Onsager's bound for 16 ions in a round harmonic trap

16 classical point ions move in three dimensions: 12 of kind A (charge q = 1, stiffness s = 1) and 4 of kind B (charge q = 3, stiffness s = 4). A pair at distance r has the energy qq′/r, and the trap gives each particle qsρ²/2, where ρ is its distance from the centre. A charge 10 of the same sign is fixed at the centre. Enclose the lowest energy E₀.

Bounds are rounded outwards (lower ones down, upper ones up). Percentage gaps come from the printed bounds.

Onsager's idea is to smear each charge over a ball of radius a. By Newton's theorem that can only lower the repulsions, and it adds the self-energy 3q²/(5a). The result is a charged fluid, whose energy is convex in its density, so it can't lie below the fluid's equilibrium.

The fluid. A layer that encloses the charge y balances at ρ³ = y/s, and adds (3/2)(sy²)^(1/3) per unit charge, whose integral is 0.9(sy⁵)^(1/3). Stiffer kinds lie inside, with empty gaps between them.
kind | y | ρ | energy
B | 10 to 22 | 1.357 to 1.765 | 180.46
A | 22 to 34 | 2.802 to 3.24 | 165.69
The total is 346.15.

Smearing also raises a particle's trap energy by (3/10)qsa². The two costs are least at a³ = q/s, when the ball has the fluid's density, and then total 0.9q²/a. The table uses the unrounded a.
kind | a | cost each | cost in all
A | 1 | 0.9 | 10.80
B | 0.9086 | 8.9152 | 35.66
Subtracting 46.46 gives E₀ ≥ 299.6.

The best of 300 numerical descents gives 299.6 ≤ E₀ ≤ 313.3. Its particles lie at these ρ:
kind | fluid | crystal | 2a | median distance to the nearest particle of any kind
A | 2.80–3.24 | 12 at 2.91 | 2.00 | 2.48
B | 1.36–1.77 | 4 at 1.50 | 1.82 | 2.44

No two balls overlap in it, so the whole gap is the smeared crystal's energy above the fluid's. Relative to the correlation energy, 32.85, by which the crystal undercuts the 346.15 of the fluid, the gap is 42%. Other shapes, each at its best size, do no better:
smearing | lower bound | gap
hollow spheres | 297.3 | 49%
Gaussian clouds | 298.1 | 46%
balls of one radius, 0.928 | 299.6 | 42%

By the virial theorem the trap holds a third of E₀, so in any ground state its energy is between 99.8 and 104.5.